Delsarte–Yudin and Cohn–Woo three-point bounds for 80 particles on the sphere S⁹ with the Riesz repulsion 1/r⁵

N = 80 classical particles lie on the unit sphere in ℝ¹⁰, and r is the chord between two. The energy E sums 1/r⁵ over all 3160 pairs, and E₀ is its minimum.

Bounds are rounded outwards (lower ones down, upper ones up). The percentages that pairs and triples leave or close come from the printed bounds.

With t = x·y = 1 − r²/2, a pair has f(t) = 1/(2 − 2t)^(5/2). The zonal polynomials of S⁹ are P₁ = t, P₂ = (10t² − 1)/9, P₃ = (4t³ − t)/3, P₄ = (56t⁴ − 24t² + 1)/33, P₅ = (224t⁵ − 140t³ + 15t)/99, … By the addition theorem, each structure factor S_k = 1 + (1/40) Σ_pairs P_k(t) is a sum of squares. For h = Σ c_k P_k,
E = 3200 c₀ − 40 h(1) + Σ_pairs (f − h) + 40 Σ_(k≥1) c_k S_k,
so E₀ ≥ 3200 c₀ − 40 h(1) if h ≤ f and c₁, c₂, … ≥ 0.

Where should h touch f? The uniform moments are ⟨t^j⟩ = 0, 1/10, 0, 1/40, 0, … If S₁ to S_m vanished, a particle's 79 partners would have Σ t^j = 80⟨t^j⟩ − 1 = −1, 7, −1, 1, −1, … up to j = m. Rule m, the Gauss or Radau quadrature for these sums, puts w partners at each root t of a polynomial. As f's derivatives are nonnegative, its Hermite interpolant there is an h ≤ f. Each has c_k ≥ 0, and proves E₀ ≥ 40 Σ w f. The last column is the rule's own 1 + Σ w P_(m+1)(t), which no real configuration can make negative. All entries are calculated from the unrounded t and w.
m | polynomial | t (w) | f(t) | lower bound | S_(m+1)
1 | 79t + 1 | −0.013 (79) | 0.1713 | 541 | −7.8
2 | (t + 1)(13t − 1) | −1 (6.57), 1/13 (72.43) | 0.03125, 0.2159 | 633 | −7.4
3 | 23t² + 3t − 2 | −0.367 (32.63), 0.237 (46.37) | 0.08088, 0.3474 | 749.9 | −0.44
4 | (t + 1)(12t² + t − 1) | −1 (0.4), −1/3 (34.71), 1/4 (43.89) | 0.03125, 0.08611, 0.3629 | 757.09 | 1.1
At m = 5, 4t³ + 12t² + t − 1 has a root outside (−1, 1). Rule 4 has S₆ = 2.3, S₇ = 0.28, S₈ = 0.96, S₉ = 0.75, S₁₀ = 1.6, and nothing negative up to k = 18, so by duality those degrees add nothing.

For an explicit h of degree 4, round the nodes to −1, −0.35, −0.35, 0.25, 0.25 (doubled where h is tangent). Calculated unrounded and shown to 5 decimals, f's divided differences are
order 0: 0.03125, 0.08348, 0.08348, 0.36289, 0.36289
order 1: 0.08036, 0.1546, 0.46568, 1.20962
order 2: 0.11421, 0.51847, 1.23991
order 3: 0.3234, 1.20241
order 4: 0.70321
h = 0.03125 + 0.08036(t + 1) + 0.11421(t + 1)(t + 0.35) + 0.3234(t + 1)(t + 0.35)² + 0.70321(t + 1)(t + 0.35)²(t − 0.25)
= 0.16966 + 0.44209t + 0.94352t² + 1.34305t³ + 0.70321t⁴
= 0.28159 + 0.77785 P₁ + 1.12041 P₂ + 1.00729 P₃ + 0.41439 P₄.
Here f − h = (t + 1)(t + 0.35)²(t − 0.25)² f⁽⁵⁾(ξ)/120 ≥ 0, h(1) = 3.60153 and E₀ ≥ 757.0.

Could real particles follow rule 4? Call its shells A, B, C. The polynomials ℓ_a = Σ ℓ_ak P_k that are 1 on shell a and 0 on the others are 0.02 + 0.1 P₁ + 1.08 P₂, 0.3857 − 1.9286 P₁ − 2.3143 P₂, 0.5943 + 1.8286 P₁ + 1.2343 P₂. Sums of their products would be uniform averages, so a pair in shell c, at t, would carry 80 Σ ℓ_ak ℓ_bk P_k(t)/n_k − ℓ_a(1)δ_bc − ℓ_b(1)δ_ac triangles with the other sides a and b, where n_k = 1, 10, 54 counts harmonics. The table uses the unrounded t and ℓ, and takes each triangle on one of its sides.
ab on c | Gram determinant | count
AA on A | −4 | −0.72
AB on A | −1.778 | 2.314
AC on A | −0.563 | −2.194
BB on A | −0.444 | −9.918
BC on A | −0.007 | 42.318
CC on A | −0.25 | 3.762
BB on B | 0.593 | 9.796
BC on B | 0.771 | 24.033
CC on B | 0.722 | 19.365
CC on C | 0.844 | 27.533
The count is negative for AA on A, AC on A and BB on A. The count is positive, although a negative determinant forbids the triangle, for AB on A, BC on A and CC on A.

For three distinct particles x, y, z let u = x·y, v = x·z, p = y·z − uv and q = (1 − u²)(1 − v²). The zonal polynomials of the azimuths about x become Q₀ = 1, Q₁ = p, Q₂ = (9p² − q)/8, Q₃ = (11p³ − 3pq)/8, Q₄ = (143p⁴ − 66p²q + 3q²)/80, Q₅ = (39p⁵ − 26p³q + 3pq²)/16, … Averaged over triples, M_k[i, j] = 78⟨u^i v^j Q_k⟩ + ⟨u^(i+j) (1 − u²)^k⟩ is positive semidefinite, by the same addition theorem, and the Gram determinant requires q ≥ p². A semidefinite program adds this up to total degree D, and interval arithmetic verifies its bound.
D | moments | nearest shells t (w) with w > 0.06, uncertified | lower bound | seconds
8 | 40 | −1 (0.3), −0.77 (0.2), −0.33 (34.6), 0.25 (43.8), 0.5 (0.1) | 757.86 | 0.5
10 | 66 | −1 (0.2), −0.83 (0.5), −0.36 (22.2), −0.26 (13), 0.25 (43.1) | 758.91 | 1.1
12 | 101 | …, −0.91 (0.2), −0.53 (4.3), −0.3 (31.3), 0.03 (1.4), 0.26 (41.8) | 759.77 | 5.3
14 | 146 | …, −0.56 (2.5), −0.33 (28.7), −0.15 (4.7), 0.15 (4.6), 0.26 (38.1) | 760.30 | 9.1
16 | 203 | …, −0.43 (7.4), −0.28 (26.4), 0.01 (1.3), 0.23 (23.3), 0.28 (18.8) | 760.43 | 27

The best of 1000 numerical descents has, numerically, 4 kinds of site (36 + 24 + 16 + 4), with t from −0.682 to 0.368. Its verified energy gives 760.43 ≤ E₀ ≤ 764.98. Random positions average 1189.0, so the correlation energy (the amount that the upper bound saves) is 424.0. Pairs alone leave 1.9% of the correlation energy. Triples close 9.8% of that at D = 8, 23.1% at D = 10, 34.0% at D = 12, 40.7% at D = 14 and 42.3% at D = 16, leaving 1.1%.

At D = 12 the gain over pairs (uncertified) falls to 33% without M₁, 51% without M₂ and 30% without M₃. It stays above 95% without any one of q ≥ p², M₀, M₄ and M₅. These tests don't cover the other constraints. At D = 16, S₁ to S₆ are 0.00012, 0.00041, 0, 0.043, 1.2, 2.0 in the relaxed optimum (where 0 means under 10⁻⁴) and 0, 0.00067, 0.0022, 0.070, 1.5, 1.5 in the trial. On the trial, the certificate's slack comes from penalized triangles (35%), M₃ (29%), M₄ (15%), M₂ (14%) and smaller terms (7%). No pair's slack can exceed the gap, so interval bounds on it show that a ground state has every r ≥ 0.5.